Weighted clusters for a compass-type model on the stacked honeycomb lattice, K = (−1, −1)

Spins 1/2 with Pauli matrices σ = (X, Y, Z) sit on the infinite stacked honeycomb lattice (identical layers directly above each other). Its 3D cell has two sites (A1, A2), and A2(−1,0,0) is A2 shifted by (−1,0,0) cells. Each cell's five bonds form two symmetry classes:
class 1, K₁ = −1: x-bonds A1–A2, A1–A2(−1,0,0), A1–A2(0,−1,0) (in a layer, making sheets)
class 2, K₂ = −1: y-bonds A1–A1(0,0,1), A2–A2(0,0,1) (between layers, making chains)
H = Σ K σᵞᵢσᵞⱼ counts each bond once. Here γ is the bond's own axis. Bound the ground-state energy per site, e.

Bounds are rounded outwards (lower ones down, upper ones up), and a tiny safety margin can shift even round values. Unless stated otherwise, gaps and percentages come from the printed numbers.

Let k₁, k₂ be the means of ⟨σᵞσᵞ⟩ over each class. Then e = −1.5 k₁ − k₂. A site's half of its bonds splits by axis into anticommuting sums, with norms (1.5, 1) at A1. Their squares add, so e ≥ −√(1.5² + 1²) ≥ −1.8028.

Any state bounds e from above. These repeat a unit along the given cell vectors, perhaps with commuting or disjoint gates on top, so that interval arithmetic can evaluate them on the infinite lattice.
optimized unit | repeated by | e ≤
two unentangled spins | (1,0,0) (0,1,0) (0,0,1) | −1.5 + 10⁻⁶
two spins with 5 commuting gates exp(−iθSᶻSᶻ), one a bond, in local axes | (1,0,0) (0,1,0) (0,0,1) | −1.5821
one 16-site cluster | (1,0,2) (1,0,−2) (1,−2,1) | −1.5635
one 16-site cluster joined by four 4-site gates | (1,0,2) (1,0,−2) (1,−2,0) | −1.5841

For Anderson's cluster bound, spread one cell's total couplings, −3 for k₁ and −2 for k₂, over the matching terms in a cluster, to make an operator W. Averaged over its symmetry copies, ⟨W⟩ = 2e in the ground state, so e ≥ λ/2 for its lowest eigenvalue λ. The weights can be tuned, and other terms added with weights that cancel over equivalent places, since neither changes that average. These are six of 42 clusters tried with tuned weights, each the best trade-off of bound and simplicity in its size range, except V, picked as a weaker contrast:
I, a square with one of its twelve neighbours: A1, A2, A2(0,0,1), A1(0,0,1), A1(0,0,−1)
II, a class-2 bond with five of its eight neighbours: A1, A1(0,0,1), A2(−1,0,0), A2(0,−1,0), A2(−1,0,1), A2(0,−1,1), A2
III, A1 with four of its five neighbours and four further sites: A1, A2(−1,0,0), A2(0,−1,0), A1(0,0,1), A1(0,0,−1), A2(−1,0,1), A2(−1,0,−1), A2(0,−1,1), A2(0,−1,−1)
IV, A1 with four of its five neighbours and six further sites: A1, A2(−1,0,0), A2(0,−1,0), A1(0,0,1), A1(0,0,−1), A2(0,0,1), A2(0,0,−1), A2(−1,0,1), A2(−1,0,−1), A2(0,−1,1), A2(0,−1,−1)
V, A1 with two of its five neighbours and eight further sites: A1, A1(0,0,1), A1(0,0,−1), A1(0,0,2), A1(0,0,−2), A2(0,0,1), A2(0,0,−1), A2(−1,0,1), A2(−1,0,−1), A2(0,−1,1), A2(0,−1,−1)
VI, A1 with its five neighbours and eight further sites: A1, A1(0,0,1), A1(0,0,−1), A1(0,0,2), A1(0,0,−2), A2, A2(−1,0,0), A2(0,−1,0), A2(0,0,1), A2(0,0,−1), A2(−1,0,1), A2(−1,0,−1), A2(0,−1,1), A2(0,−1,−1)

The table has certified lower bounds on e, with the number of free weights in brackets. The gap is from a row's best bound to the best trial state's energy, relative to that energy's magnitude, 1.5841.
cluster | sites | bonds by class | equal weights | tuned weights | added pair terms | added four-site terms | gap | seconds
I | 5 | 2+3 | −1.7290 | −1.7153 (3) | −1.7153 (15) | −1.7153 (36) | 8.3% | 0.1
II | 7 | 5+3 | −1.7219 | −1.6883 (3) | −1.6862 (24) | not run | 6.4% | 0.2
III | 9 | 6+6 | −1.6814 | −1.6307 (2) | −1.6302 (15) | not run | 2.9% | 0.4
IV | 11 | 8+6 | −1.6859 | −1.6129 (3) | −1.6108 (36) | not run | 1.7% | 3
V | 11 | 6+4 | −1.8028 | −1.8028 (1) | −1.6608 (12) | not run | 4.8% | 0.8
VI | 14 | 9+10 | −1.6317 | −1.6023 (3) | −1.5958 (27) | not run | 0.74% | 26
On VI, tuned weights close 62% of the gap from −1.6317 and added pair terms 14%. The 9 sites of III beat the 11 of V by 0.0306.

Number the sites of IV from 1 to 11. Each row's terms share its weight evenly.
for | terms | equal weight | mean in a ground state of that W | tuned weight
k₁ | 1–2, 1–3 | −0.75 | 0.770 | −2.3
k₁ | 4–6, 5–7 | −0.75 | 0.962 | −0.2
k₁ | 4–8, 4–10, 5–9, 5–11 | −1.5 | 0.863 | −0.5
k₂ | 1–4, 1–5 | −2/3 | 0.234 | −1.1
k₂ | 2–8, 2–9, 3–10, 3–11 | −4/3 | 0.467 | −0.9
Equal weights let k₁ be 0.770 on 1–2 but 0.962 on the equivalent 4–6. Tuning gives these two terms the weights −1.2 and −0.10, and both means become 0.888 in a mixture of the tuned W's lowest states. With these rounded weights, interval Cholesky factorization proves W ≥ −3.2259, so e ≥ −1.6130. The table's −1.6129 comes from a separate certificate, with the weights tuned to seven decimals.

That optimum still tells apart operators that the lattice makes equivalent. Added terms equalize the sets (a) and (b) in turn, each the best of up to four tried, using four of the 33 further free weights.
set | added terms | mean just before its turn | weight
(a) | Y₄Y₅ | 0.249 | −0.08
(a) | Y₆Y₇ | 0.000 | −0.03
(a) | Y₈Y₉, Y₁₀Y₁₁ | 0.277 | 0.11
(b) | X₂X₃ | 0.882 | −0.36
(b) | X₆X₈, X₇X₉, X₆X₁₀, X₇X₁₁ | 0.893 | 0.27
(b) | X₈X₁₀, X₉X₁₁ | 0.886 | 0.09
The five earlier weights are now −1.96, −0.51, −0.53, −0.97, −1.03. With this rounding, W ≥ −3.2217, so e ≥ −1.6109, a gain of 0.0021. With unrounded weights, the two steps bring 59% and 41% of the gain. The table's −1.6108 comes from a separate certificate, with all 36 free weights tuned to seven decimals.

The best lower bound is the table's entry for VI with added pair terms, whose certificate isn't printed. So −1.5958 ≤ e ≤ −1.5841, which is 0.0841 to 0.0958 below the unentangled state's −1.5. Diagonalizing 16 sites with periods (1,0,2) (1,0,−2) (1,−2,0) gives an uncertified −1.5896.
uncertified mean | optimum of cluster VI | best trial state | difference × coefficient in e
k₁ | 0.9131 | 0.9428 | −0.0446
k₂ | 0.2261 | 0.1700 | 0.0561
The last column adds up to 0.0115, which differs from cluster VI's gap of 0.0117 owing to rounding.

Retuning cluster IV, without added terms, at other values of K₂ gives these bounds, beside its uncertified means:
K₂ | e ≥ | k₁ | k₂
−1.75 | −1.9991 | 0.47 | 0.74
−1.5 | −1.8306 | 0.62 | 0.60
−1.25 | −1.7013 | 0.77 | 0.43
−0.75 | −1.5569 | 0.95 | 0.17
−0.5 | −1.5233 | 0.98 | 0.10
0 | −1.5001 | 1.00 | 0.00
Used as a trial state at another K₂, the original ground state has energy e + (k₂)(K₂ + 1), which can't be below that row's bound. Since e ≤ −1.5841, K₂ = −0.5 gives k₂ ≥ (−1.5233 + 1.5841)/0.5 ≥ 0.121 and K₂ = −1.25 gives k₂ ≤ (−1.7013 + 1.5841)/(−0.25) ≤ 0.469.